Contact forces on a line: energy bounds for AAABBB with masses 3 : 2

Particles on a continuous line, at zero total momentum, have H = Σpᵢ²/2mᵢ − Σgᵢⱼ δ(xᵢ − xⱼ), with ħ = 1, masses m_A = 3 and m_B = 2, and couplings g_AA = 3, g_AB = 4 and g_BB = 0. Like particles are bosons. Bound the bottom E of the spectrum of AAABBB, and test its stability.

Bounds given as decimals are rounded outwards (lower ones down, upper ones up), and decimal values of ε down. Percentages come from the printed numbers.

Pairs. If the kinetic energy is shared out as Σaᵢⱼpᵢⱼ², with pᵢⱼ conjugate to xᵢ − xⱼ, each attractive pair contributes at least −g²/4a. With μ the reduced mass, the naive a = 1/(10μ) drops the pairs' overall motion, and Hall and Post's a = (mᵢ + mⱼ)/(2μΣm) does not. Their optimized version also mixes spectators' momenta into each pᵢⱼ (particles are numbered alphabetically). Percentages are gaps to the best upper bound, relative to its size.
The attractive pairs AA and AB get a = (1/15, 1/12) and E ≥ 3 × (−135/4) + 9 × (−48) = −2133/4 (158%), or a = (2/15, 5/36) and E ≥ 3 × (−135/8) + 9 × (−144/5) = −12393/40 (50%). With p₁₂ = (p₁ − p₂)/2 and p₁₄ = (p₁ − p₄)/2 + (7/58)(p₂ + p₃) + (21/116)(p₅ + p₆), the shares can be a = (0.1188, 0.1796), rounded down, and E ≥ −257.3 (25%).

Orderings. Cut space into the orderings of the particles, and split each contact's g into shares y and y′ for the two orderings that meet there. In one ordering, give the particles numbers u that step up by y from left to right. Completing the squares |∂ᵢΨ + 2mᵢuᵢΨ|², with Σmu shifted to 0, absorbs those shares and leaves the energy ε = −2[Σmu² − (Σmu)²/Σm], so E ≥ min ε. One choice is y = g/2. Another is Barta's, 2mᵢuᵢ = −∂ᵢ ln ψ for ψ = exp(−Σκᵢⱼ|xᵢ − xⱼ|) with κ = μg, and then ε is ψ's local energy. Mirror images are counted together.
Here κ = 9/2 (AA), 24/5 (AB) and 0 (BB).
ordering | ε for y = g/2 | 2mu from ψ | its ε
AAABBB | −576/5 | −117/5, −72/5, −27/5, 72/5, 72/5, 72/5 | −1431/5
AABABB | −3682/15 | −117/5, −72/5, 24/5, 21/5, 72/5, 72/5 | −1191/5
AABBAB | −554/3 | −117/5, −72/5, 24/5, 24/5, 69/5, 72/5 | −5523/25
AABBBA | −534/5 | −117/5, −72/5, 24/5, 24/5, 24/5, 117/5 | −5859/25
ABAABB | −668/3 | −117/5, −24/5, −24/5, 21/5, 72/5, 72/5 | −5187/25
ABABAB | −1744/5 | −117/5, −24/5, −24/5, 24/5, 69/5, 72/5 | −951/5
ABABBA | −3568/15 | −117/5, −24/5, −24/5, 24/5, 24/5, 117/5 | −5091/25
ABBAAB | −2713/15 | −117/5, −24/5, −24/5, 24/5, 69/5, 72/5 | −951/5
BAAABB | −2512/15 | −72/5, −69/5, −24/5, 21/5, 72/5, 72/5 | −4851/25
BAABAB | −1411/5 | −72/5, −69/5, −24/5, 24/5, 69/5, 72/5 | −4419/25
Halving is limited by ABABAB, where u = (0, 2, 4, 6, 8, 10) and E ≥ −2[520 − 72²/15] = −1744/5 (69%). Barta's choice is limited by AAABBB, and gives E ≥ −1431/5 (39%).

Best shares. Maximizing min ε, with y + y′ ≥ g at each contact, is a convex problem, whose solution is rounded here. The last column compares its multipliers with the orderings' probabilities in the best one-term trial state, each rounded so that they add up to 1.
ordering | y | ε | probability
AAABBB | 1.5, 1.5, 3.51, 0, 0 | −207.8 | 0.087 / 0.073
AABABB | 1.5, 2.73, 0.49, 2.31, 0 | −207.3 | 0.095 / 0.086
AABBAB | 1.5, 2.97, 0, 1.69, 1.26 | −207.6 | 0.086 / 0.083
AABBBA | 1.5, 3.2, 0, 0, 2.74 | −207.1 | 0.057 / 0.054
ABAABB | 2.04, 1.27, 1.5, 2.54, 0 | −207.4 | 0.110 / 0.107
ABABAB | 2.22, 1.03, 1.69, 1.46, 1.4 | −207.8 | 0.101 / 0.103
ABABBA | 2.39, 0.8, 2, 0, 2.6 | −207.6 | 0.067 / 0.068
ABBAAB | 2.42, 0, 2.31, 1.5, 1.61 | −207.6 | 0.099 / 0.103
BAAABB | 1.96, 1.5, 1.5, 2.78, 0 | −207.6 | 0.153 / 0.164
BAABAB | 1.78, 1.5, 2, 1.22, 1.58 | −207.1 | 0.145 / 0.159
So E ≥ −207.8, and with six decimals in y, E ≥ −207.44 (0.41%, 0.1 s).

Upper bounds. The state exp(−Σ c × gap between neighbours) is continuous if each rate c depends only on the two groups that the gap separates, and an ordering then has weight Π1/c, as does its mirror image.
Barta's ψ has c = 117/5 (A|AABBB), 72/5 (B|AAABB), 189/5 (AA|ABBB), 141/5 (AB|AABB), 144/5 (BB|AAAB), 216/5 (AAA|BBB) and 33 (AAB|ABB), and the weighted mean of its ε gives E ≤ −205.3. Rates (23, 15, 36, 29, 28, 40, 34) give −206.17, and a sum of six such terms gives −206.60 (7.4 s).

Result. The same method bounds the fragments, whose energies are the break-up thresholds. For the whole cluster, −207.44 ≤ E ≤ −206.60. The thresholds obey E(AAABB) ≥ −142.60, E(AABBB) ≥ −98.71, E(AAAB) + E(BB) ≥ −81.90 and E(AABB) + E(AB) ≥ −75.26, and the rest are no lower than the last, so AAABBB is stable by at least 64.